Is there a gap in a qutrit chain with the moves 10 ↔ 20 and 11 ↔ 21?

Each site of an infinite chain has the states |0⟩, |1⟩, |2⟩, and H = Σhᵢ, where hᵢ acts on 2 consecutive sites as P₁ + P₂ + P₃, with orthogonal projectors on
P₁: 3|10⟩ − 2|20⟩
P₂: 3|11⟩ − |21⟩
P₃: |12⟩
Bound Δ, the infimum of the positive spectrum over all finite defects and domain walls between zero-energy states.

All bounds are rounded outwards (lower ones down, upper ones up). The percentage width comes from the printed bounds, as does the percentage after “at least”, which is rounded down.

The moves conserve the count N(1) + N(2). Up to period 3, the repeating patterns on which no term acts are 0 and 2.

Upper bounds. H maps a finite defect in such patterns only to other shapes and positions of it, and any positive level among these is at least Δ. A search of hundreds of defects for low levels gave these examples:
- …000 111 222…, …000 211 222…, …000 121 222… and …000 221 222… form a closed class, which stays in place. On it 10H = [[28,−3,−3,0], [−3,20,0,−3], [−3,0,21,0], [0,−3,0,11]]. Here the lowest level is at most 1.005, a root of 1000x⁴ − 8000x³ + 23000x² − 28000x + 12009.
- …000 1 222… cannot move. On it H = 1.
- …000 11 000…, …000 21 000…, …000 12 000… and …000 22 000… form a closed class, which stays in place. On it 130H = [[207,−39,−60,0], [−39,103,0,−60], [−60,0,170,0], [0,−60,0,40]]. Here the lowest level is at most 0.0109480, a root of 845x⁴ − 3380x³ + 4225x² − 1690x + 18.

On 3 sites, h₁+h₂ splits the strings on which it acts into connected classes:
010 020 (and 4 more with this spectrum): [[9,−6], [−6,4]]/13, eigenvalues 0, 1
012 (and 1 more with this spectrum): 1
110 120 210 220: [[207,−60,−39,0], [−60,170,0,0], [−39,0,103,−60], [0,0,−60,40]]/130, characteristic polynomial 845x⁴ − 3380x³ + 4225x² − 1690x + 18, eigenvalues 0.0109, 0.852, 1.15, 1.99
111 121 211 221: [[18,−3,−3,0], [−3,11,0,0], [−3,0,10,−3], [0,0,−3,1]]/10, characteristic polynomial 1000x⁴ − 4000x³ + 5000x² − 2000x + 9, eigenvalues 0.00455, 0.905, 1.10, 2.00
112 212: [[19,−3], [−3,11]]/10, eigenvalues 1, 2

Lower bounds. Let εₘ be the least nonzero level of m consecutive terms with open ends. Terms more than 1 apart commute, so their products are ≥ 0, and ‖h‖ ≤ 1. Squaring the block and adding its translates, as Knabe did, then gives Δ ≥ (mεₘ − 1)/(m − 1), which no length below makes positive. More flexibly, a semidefinite program makes Σᵢⱼhᵢhⱼ/(m − |i − j|) − γΣhᵢ/m + Y⊗1 − 1⊗Y ≥ 0 on the block, where Y acts on the excited states of m − 1 terms, within each class of strings that they connect. Over all translates Y cancels and only distant products are missing, so H² ≥ γH and Δ ≥ γ.
m | largest matrix | εₘ ≥ | in the class of | unknowns in Y | γ | seconds
2 | 4 | 0.00455 | 111 | 3 | fails (≈ −0.94) | 0.02
3 | 8 | 0.00455 | 0111 | 30 | 0.01078 | 0.07
4 | 16 | 0.00455 | 00111 | 165 | 0.0109479 | 0.2
5 | 32 | 0.00455 | 000111 | – | not run | 0.06
6 | 64 | 0.00455 | 0000111 | – | not run | 0.1
7 | 128 | 0.00455 | 00000111 | – | not run | 0.6
8 | 256 | 0.00455 | 000000111 | – | not run | 2

What mattered at m = 4. Each version of that inequality is limited by a worst block state (uncertified), whose products at distance 0, 1, … add up to about the best γ, in units of its energy. With Y = 0 it has ≈0, ≈0, 50, 50% of its energy on successive terms (averaged over degenerate states), whereas Y forces equal shares.
version | % of its energy in the leading parts of h | products by distance | γ
Y = 0 | P₂: 95, P₃: 5 | 1.000, −1.327, ≈0, ≈0 | none
no products beyond distance 1 | P₁: 45, P₂: 42, P₃: 13 | 1.000, −1.039 | none
full | P₁: 50, P₂: 35, P₃: 15 | 1.0000, −0.9891, ≈0, ≈0 | 0.0109479

So 0.0109479 ≤ Δ ≤ 0.0109480, a width of under 0.001% of the upper bound. The level ε₈ ≤ 0.00456, with ≈0, ≈0, ≈0, ≈0, ≈0, ≈0, 50, 50% of its energy on successive terms (averaged over its degenerate states), lies at least 58% below Δ: the ends put it inside the bulk gap.